Weighted clusters for the spin-1/2 Heisenberg model on the hyperhoneycomb lattice, J = (1, 1)

Spins 1/2 sit on the infinite hyperhoneycomb lattice (the three-coordinated net (10,3)-b). Its 3D cell has four sites (A1 to A4), and A2(0,1,0) is A2 shifted by (0,1,0) cells. Each cell's six bonds form two symmetry classes:
class 1, J₁ = 1: A1–A4, A2–A3 (making dimers)
class 2, J₂ = 1: A1–A2, A1–A2(0,1,0), A3–A4(0,0,−1), A3–A4(1,0,−1) (making chains)
H = Σ J Sᵢ·Sⱼ counts each bond once, with ħ = 1. Bound the ground-state energy per site, e.

Bounds are rounded outwards (lower ones down, upper ones up), and a tiny safety margin can shift even round values. Unless stated otherwise, gaps and percentages come from the printed numbers.

Let c₁, c₂ be the means of ⟨S·S⟩ over each class. Then e = 0.5 c₁ + c₂. Adding angular momenta shows c₁ + 2c₂ ≥ −5/4 on a three-arm star (A1, A2, A4, A2(0,1,0)). Multiplying by 0.5 gives e ≥ −0.6250.

Any state bounds e from above. These repeat a unit along the given cell vectors, perhaps with commuting or disjoint gates on top, so that interval arithmetic can evaluate them on the infinite lattice.
optimized unit | repeated by | e ≤
four unentangled spins | (1,0,0) (0,1,0) (0,0,1) | −0.375 + 10⁻⁶
four spins with 6 commuting gates exp(−iθSᶻSᶻ), one a bond, in local axes | (1,0,0) (0,1,0) (0,0,1) | −0.5191
one 12-site cluster | (1,2,0) (1,1,−1) (1,−1,0) | −0.4896
one 12-site cluster joined by three 4-site gates | (1,2,−1) (1,0,0) (0,1,1) | −0.5348

For Anderson's cluster bound, spread one cell's total couplings, 2 for c₁ and 4 for c₂, over the matching terms in a cluster, to make an operator W. Averaged over its symmetry copies, ⟨W⟩ = 4e in the ground state, so e ≥ λ/4 for its lowest eigenvalue λ. The weights can be tuned, and other terms added with weights that cancel over equivalent places, since neither changes that average. These are six of 43 clusters tried with tuned weights, each the best trade-off of bound and simplicity in its size range, except IV, picked as a weaker contrast:
I, A1 with its three neighbours: A1, A4, A2, A2(0,1,0)
II, A1 with its three neighbours and four further sites: A1, A4, A2, A2(0,1,0), A3, A3(0,1,0), A1(0,1,0), A1(0,−1,0)
III, A1 with its three neighbours and six further sites: A1, A4, A2, A2(0,1,0), A3, A3(0,1,0), A3(0,0,1), A3(−1,0,1), A1(0,1,0), A1(0,−1,0)
IV, a class-1 bond with its four neighbours and four further sites: A1, A4, A2, A2(0,1,0), A3(0,0,1), A3(−1,0,1), A3, A2(0,0,1), A3(0,1,0), A2(−1,0,1)
V, a class-2 bond with its four neighbours and seven further sites: A1, A2, A3, A4, A1(0,−1,0), A2(0,1,0), A3(0,1,0), A4(0,−1,0), A1(0,1,0), A3(0,0,1), A3(−1,0,1), A4(0,0,−1), A4(1,0,−1)
VI, A1 with its three neighbours and twelve further sites: A1, A4, A2, A2(0,1,0), A3, A3(0,1,0), A3(0,0,1), A3(−1,0,1), A1(0,1,0), A1(0,−1,0), A4(0,1,0), A4(0,−1,0), A4(1,0,0), A4(−1,0,0), A2(0,0,1), A2(−1,0,1)

The table has certified lower bounds on e, with the number of free weights in brackets. The gap is from a row's best bound to the best trial state's energy, relative to that energy's magnitude, 0.5348.
cluster | sites | bonds by class | equal weights | tuned weights | added pair terms | added four-site terms | gap | seconds
I | 4 | 1+2 | −0.6251 | none free | none free | none free | 17% | <0.1
II | 8 | 3+4 | −0.6243 | −0.5984 (2) | −0.5921 (6) | −0.5918 (24) | 11% | 0.3
III | 10 | 3+6 | −0.6059 | −0.5810 (3) | −0.5697 (9) | −0.5692 (33) | 6.4% | 1
IV | 10 | 5+4 | −0.6644 | −0.6068 (1) | −0.6026 (2) | none free | 13% | 0.4
V | 13 | 4+8 | −0.6260 | −0.5796 (8) | −0.5693 (39) | not run | 6.5% | 9
VI | 16 | 7+8 | −0.6167 | −0.5750 (6) | −0.5647 (31) | not run | 5.6% | 31
On VI, tuned weights close 51% of the gap from −0.6167 and added pair terms 13%. The 8 sites of II beat the 10 of IV by 0.0108.

Number the sites of III from 1 to 10. Each row's terms share its weight evenly.
for | terms | equal weight | mean in a ground state of that W | tuned weight
c₁ | 1–2 | 2/3 | −0.306 | 1.2
c₁ | 3–5, 4–6 | 4/3 | −0.453 | 0.8
c₂ | 1–3, 1–4 | 4/3 | −0.306 | 2.4
c₂ | 2–7, 2–8 | 4/3 | −0.453 | 0.8
c₂ | 3–10, 4–9 | 4/3 | −0.453 | 0.8
Equal weights let c₂ be −0.453 on 2–7 but −0.306 on the equivalent 1–3. Tuning gives these two terms the weights 0.40 and 1.2, and both means become −0.387 in a mixture of the tuned W's lowest states. For total Sᶻ = 0, 1, 2, 3, 4, W's lowest levels are −2.3240, −2.3240, −2.3240, −1.7088, −1.0247, and no other sector goes below the least of them. With these rounded weights, interval Cholesky factorization proves W ≥ −2.3241, so e ≥ −0.5811. The table's −0.5810 comes from a separate certificate, with the weights tuned to seven decimals.

That optimum still tells apart operators that the lattice makes equivalent. Added terms equalize the sets (a) and (b) in turn, each the best of up to four tried, using five of the six further free weights.
set | added terms | mean just before its turn | weight
(a) | S·S on 1–5, 1–6 | 0.189 | −0.321
(a) | S·S on 1–7, 1–8 | 0.189 | −0.32
(a) | S·S on 2–3, 2–4 | 0.193 | 0.031
(a) | S·S on 5–10, 6–9 | 0.250 | 0.61
(b) | S·S on 1–9, 1–10 | 0.186 | −0.321
(b) | S·S on 3–4 | 0.187 | 0.016
(b) | S·S on 7–8 | 0.250 | 0.305
The five earlier weights are now 1.143, 0.857, 2.287, 0.857, 0.856. With this rounding, W ≥ −2.2785, so e ≥ −0.5697, a gain of 0.0114. With unrounded weights, the two steps bring 66% and 34% of the gain.

The best lower bound is the table's entry for VI with added pair terms, whose certificate isn't printed. So −0.5647 ≤ e ≤ −0.5348, which is 0.1598 to 0.1897 below the unentangled state's −0.375. Quantum Monte Carlo on 1024 sites at temperature 1/40 gives an uncertified −0.5404 ± 0.0001, 81% of the way from the lower bound to the upper.
uncertified mean | optimum of cluster VI | best trial state | difference × coefficient in e
c₁ | −0.3704 | −0.3621 | 0.0042
c₂ | −0.3794 | −0.3538 | 0.0256
The last column adds up to 0.0298, which differs from cluster VI's gap of 0.0299 owing to rounding.

Retuning cluster V, without added terms, at other values of J₂ gives these bounds, beside its uncertified means:
J₂ | e ≥ | c₁ | c₂
0.25 | −0.3835 | −0.73 | −0.08
0.5 | −0.4192 | −0.62 | −0.21
0.75 | −0.4888 | −0.48 | −0.33
1.25 | −0.6805 | −0.32 | −0.42
1.5 | −0.7867 | −0.28 | −0.43
2 | −1.0073 | −0.22 | −0.45
Used as a trial state at another J₂, the original ground state has energy e + (c₂)(J₂ − 1), which can't be below that row's bound. Since e ≤ −0.5348, J₂ = 2 gives c₂ ≥ (−1.0073 + 0.5348)/1 ≥ −0.473 and J₂ = 0.5 gives c₂ ≤ (−0.4192 + 0.5348)/(−0.5) ≤ −0.231.